A quantum Hall bilayer at total filling 2/5 of the lowest Landau level, with Yukawa repulsion

Spin-polarized electrons, half in each of two infinite planes, are confined to the lowest Landau level, at total filling ν = 2/5, with no tunnelling. Lengths are in magnetic lengths ℓ, and energies in e²/ℓ. The pair potential is v(r) = exp(−0.2r)/r, with transform v̂(k) = 2π/√(k² + 0.04). Between the layers it is v_o = v(√(r² + d²)), for separations d = 0.4, 1.5 and 4. We bound ε, the least interaction energy per particle less the uniform mean field, in this projected model.

Bounds are rounded outwards: lower ones and their terms down, and upper ones (the trial states' energies) up. Gaps and percentages come from the printed numbers.

A particle has on average aₘ ≥ 0 partners of relative angular momentum m in its own layer, and bₘ ≥ 0 in the other. The guiding centres Rⱼ have three nonnegative structure factors s = ⟨|Σⱼσⱼ exp(ik·Rⱼ)|²⟩/N, averaged over angles. In s₊, σ = 1 and the mean density's peak is removed; in s₋, σ = ±1 by layer; and in sₓ, σ flips the layer. With [f] = ∫s f exp(−x/2) dx, x = k² and Laguerre's Lₘ(x),

aₘ = 2/5 − 2(−1)ᵐ + ([Lₘ]₊ + [Lₘ]₋)/2, bₘ = 2/5 + ([Lₘ]₊ − [Lₘ]₋)/2, [Lₘ]ₓ = (−1)ᵐ(2 − bₘ).

The last relation holds because swapping a pair's labels is, by the statistics, swapping its positions. Likewise aₘ = 0 for even m. With U_± = (v̂ ± v̂_o)/(8π), ε = ε₀ + ([U₊]₊ + [U₋]₋)/2, where ε₀ = −½∫(U₊ + U₋) exp(−x/2) dx = −0.53798, rounded down. Since s ≥ 0, any W ≤ U has [W] ≤ [U], and any Y ≥ 0 has [Y] ≥ 0. A certificate is a W whose moment the constraints bound from below. Interval arithmetic proves each inequality for all x > 0.

d = 0.4.
W₊ = 0.287L₀ + 0.037L₁ = 0.324 − 0.037x ≤ U₊
W₋ = 0.081L₀ + 0.005L₁ = 0.086 − 0.005x ≤ U₋
Y = 0.001L₀ ≥ 0

x | 0.5 | 1 | 2 | 3.3 | 7 | 10 | 15
U₊ | 0.5938 | 0.4082 | 0.2739 | 0.2026 | 0.1268 | 0.1011 | 0.0781
W₊ | 0.3055 | 0.2870 | 0.2500 | 0.2019 | 0.0650 | −0.0460 | −0.2310
U₋ | 0.0866 | 0.0821 | 0.0762 | 0.0709 | 0.0616 | 0.0567 | 0.0508
W₋ | 0.0835 | 0.0810 | 0.0760 | 0.0695 | 0.0510 | 0.0360 | 0.0110
Y | 0.0010 | 0.0010 | 0.0010 | 0.0010 | 0.0010 | 0.0010 | 0.0010

So [W₊]₊ + [W₋]₋ − [Y]ₓ = 0.65 − 0.648ν + 0.207b₀ + 0.042a₁ + 0.032b₁, and ε ≥ −0.5380 + 0.1954 = −0.3426.

d = 1.5.
W₊ = 0.2045L₀ + 0.026L₁ = 0.2305 − 0.026x ≤ U₊
W₋ = 0.1805L₀ + 0.027L₁ = 0.2075 − 0.027x ≤ U₋
Y = 0.002L₀ − 0.001L₁ = 0.001 + 0.001x ≥ 0

x | 0.5 | 1 | 2 | 3.3 | 7 | 10 | 15
U₊ | 0.4532 | 0.2982 | 0.1956 | 0.1456 | 0.0960 | 0.0796 | 0.0647
W₊ | 0.2175 | 0.2045 | 0.1785 | 0.1447 | 0.0485 | −0.0295 | −0.1595
U₋ | 0.2272 | 0.1920 | 0.1545 | 0.1280 | 0.0925 | 0.0782 | 0.0643
W₋ | 0.1940 | 0.1805 | 0.1535 | 0.1184 | 0.0185 | −0.0625 | −0.1975
Y | 0.0015 | 0.0020 | 0.0030 | 0.0043 | 0.0080 | 0.0110 | 0.0160

So [W₊]₊ + [W₋]₋ − [Y]ₓ = 0.658 − 0.461ν + 0.026b₀ + 0.053a₁, and ε ≥ −0.53798 + 0.23680 = −0.30118.

d = 4.
W₊ = 0.2L₀ + 0.03L₁ = 0.23 − 0.03x ≤ U₊
W₋ = W₊ ≤ U₋

x | 0.5 | 1 | 2.5 | 2.6 | 4 | 7 | 10 | 15
U₊ | 0.3582 | 0.2493 | 0.1571 | 0.1541 | 0.1244 | 0.0942 | 0.0789 | 0.0645
W₊ | 0.2150 | 0.2000 | 0.1550 | 0.1520 | 0.1100 | 0.0200 | −0.0700 | −0.2200
U₋ | 0.3222 | 0.2410 | 0.1566 | 0.1536 | 0.1243 | 0.0942 | 0.0789 | 0.0645

So [W₊]₊ + [W₋]₋ = 0.68 − 0.46ν + 0.06a₁, and ε ≥ −0.53798 + 0.24800 = −0.28998.

Upper bounds come from Hartree–Fock states. In a coherent one every electron is in the layers' even superposition, and in a staggered one each layer has its own shifted copy of the pattern.

State | d = 0.4 | d = 1.5 | d = 4
coherent uniform occupation | −0.183 | −0.1426 | −0.1177
coherent stripes | −0.276 (period 4.1) | −0.2220 (period 4.2) | −0.1774 (period 4.2)
coherent triangular Wigner crystal | −0.293 | −0.2352 | −0.1873
coherent triangular crystal of 2-particle bubbles | −0.273 | −0.2210 | −0.1766
staggered stripes | −0.275 (period 8.1) | −0.2224 (period 6.3) | −0.2091 (period 5)
staggered triangular Wigner crystal | −0.272 | −0.2480 | −0.2394
staggered square Wigner crystal | −0.289 | −0.2528 | −0.2377

Optimized lower bounds follow, first from the pair constraints up to a given m, and last with one group of them left out.

Constraints | d = 0.4 | d = 1.5 | d = 4 | Time
s ≥ 0 alone | −0.538 | −0.5380 | −0.5380 | –
m ≤ 1 | −0.341 | −0.2967 | −0.2872 | 0.06 s
m ≤ 3 | −0.336 | −0.2799 | −0.2599 | 0.09 s
m ≤ 5 | −0.336 | −0.2786 | −0.2539 | 0.1 s
m ≤ 7 | −0.336 | −0.2785 | −0.2530 | 0.1 s
m ≤ 11 | −0.335 | −0.2781 | −0.2530 | 0.3 s
m ≤ 15 | −0.335 | −0.2778 | −0.2529 | 0.7 s
m ≤ 19 | −0.335 | −0.2777 | −0.2528 | 1.7 s
m ≤ 19 without the statistics' zeros | −0.335 | −0.2777 | −0.2529 | –
m ≤ 18 without aₘ ≥ 0 | −0.365 | −0.3362 | −0.3326 | –
m ≤ 19 without bₘ ≥ 0 | −0.418 | −0.2914 | −0.2535 | –
m ≤ 19 without sₓ ≥ 0 | −0.335 | −0.2777 | −0.2528 | –

With gaps relative to the best trial energy:
At d = 0.4, −0.335 ≤ ε ≤ −0.293 (14%).
At d = 1.5, −0.2777 ≤ ε ≤ −0.2528 (9.8%).
At d = 4, −0.2528 ≤ ε ≤ −0.2394 (5.6%).

The first amplitudes at the relaxations' optima are uncertified, and 0 means under 0.0005.

m | 0 | 1 | 2 | 3 | 4 | 5 | 6 | 7
pseudopotential Vₘ in a layer | 0.717 | 0.287 | 0.185 | 0.137 | 0.108 | 0.0889 | 0.0750 | 0.0644
d = 0.4, Vₘ across | 0.549 | 0.274 | 0.182 | 0.135 | 0.107 | 0.0881 | 0.0744 | 0.0640
d = 0.4, aₘ | 0 | 0 | 0 | 0.03 | 0 | 1.90 | 0 | 0
d = 0.4, bₘ | 0 | 0 | 0 | 0.82 | 3.43 | 0 | 0 | 0
d = 1.5, Vₘ across | 0.290 | 0.197 | 0.147 | 0.115 | 0.0944 | 0.0793 | 0.0679 | 0.0590
d = 1.5, aₘ | 0 | 0 | 0 | 0 | 0 | 0.08 | 0 | 3.34
d = 1.5, bₘ | 0 | 0 | 0 | 1.92 | 2.13 | 0 | 0 | 0
d = 4, Vₘ across | 0.0938 | 0.0798 | 0.0689 | 0.0602 | 0.0532 | 0.0473 | 0.0425 | 0.0383
d = 4, aₘ | 0 | 0 | 0 | 0 | 0 | 0 | 0 | 0.97
d = 4, bₘ | 0 | 0 | 0.53 | 2.72 | 0 | 0 | 0 | 0